Stark shift of singlet FCI at 300 kV/cm

Treat singlet FCI as a rigid rotor with principal axes a, b and c, ignoring nuclear spin. Its calculated dipole (B3LYP/def2-TZVPPD) is 0.66 D along the b axis. With no angular momentum about the field, a state is a function of the field's direction n = (x, y, z) in the frame (a, b, c). In GHz, with its rounded rotational constants, a coupling of 0.5034 per D·kV/cm and L = −i n×∇ on the unit sphere,

H = 63.38 L_x² + 3.071 L_y² + 2.929 L_z² − 99.7y.

Bound its lowest eigenvalue E, and how well 300 kV/cm orients the dipole. All claims are about this model, not about experiment.

Bounds, including derived ones and any figure marked "at least", are rounded outwards (lower ones down, upper ones up). Gaps and percentages come from the printed bounds.

The field term alone gives E ≥ −99.7. To use the kinetic energy, take Barta's bound E ≥ min Hψ/ψ with ψ = exp(k·n). The linear part of this local energy is (66.309k_y − 99.7)y, when k_x = k_z = 0, and the rest is −63.38(n×k)_x² − 3.071(n×k)_y² − 2.929(n×k)_z². Cancelling the linear part, with k ≈ (0, 1.5, 0), proves E ≥ −144, worse than before. The better choice k = (0, 0.75, 0) has

Hψ/ψ ≈ −49.97y − 1.65x² − 35.65z².

Add 35.7(x² + y² + z² − 1), which is zero, and complete the squares:

34.05x² + 35.7(y − 0.6998)² + 0.04875z² − 53.18.

Done in exact fractions, this gives E ≥ −53.2.

From above, k = (0, 1.1, 0) has |⟨n⟩| = coth 2|k| − 1/(2|k|) = 0.57031, with |k| = 1.1000, and energy (0.57031/1.1000)(33.1545·1.1² − 99.7·1.1). Hence E ≤ −36.0.

For a convergent ladder, keep the spherical harmonics up to J, and within the rest replace the field term by its minimum, −99.7. That lowers H and leaves only shell J + 1 coupled; higher shells lie above 2.929(J + 2)(J + 3) − 99.7. At J = 0 the coupled levels solve E = −99.7²/[3(−33.39 − E)], the rest of shell 1 lies at −93.70 and −33.25, and the bound is the least of all these.

J | lower | Ritz (upper) | gap/|E| | time
0 | −94 | 0 | 236% | 4 ms
1 | −88 | −33 | 138% | 6 ms
2 | −71 | −38 | 83% | 6 ms
3 | −48.9 | −39.5 | 24% | 6 ms
4 | −39.771 | −39.734 | 0.093% | 8 ms
5 | −39.7519 | −39.7498 | 0.0053% | 9 ms
6 | −39.750772 | −39.750720 | 0.00013% | 10 ms
7 | −39.750754 | −39.750751 | 7.5×10⁻⁶% | 20 ms

So the exponentials miss E by 34% from below and 9.4% from above, and the ladder passes them at J = 3 and J = 2. Second-order perturbation theory, −(99.7²/66.309)/3 = −50.0, is too low by at least 10. Harmonic libration about the field, with quanta 24.17 and 112.4, gives half their sum less 99.7, or −31.42, too high by at least 8.3.

E is concave in the field, and its slope against the relative field is −99.7⟨cos⟩, for the angle between dipole and field. At 297 and 303 kV/cm it is at least −39.115 and −40.3888, against at most −39.7507 midway. So (−39.115 + 39.7507)/0.01 ≤ 99.7⟨cos⟩ ≤ (−39.7507 + 40.3888)/0.01, and for singlet FCI ⟨cos⟩ lies in [0.6376, 0.6401]. The next eigenvalue of this H, 6 above E without a field, lies in [−20.84436, −20.84433] by the last row's matrices, which is 18.9063 to 18.9065 above it.

Gaps and ratios use the printed bounds unless stated. Intermediate decimals and uncertified values are each rounded from full precision, but the libration estimate uses the printed ones. The comparisons with E use the table's best bounds, which are tighter than the worked exponentials'.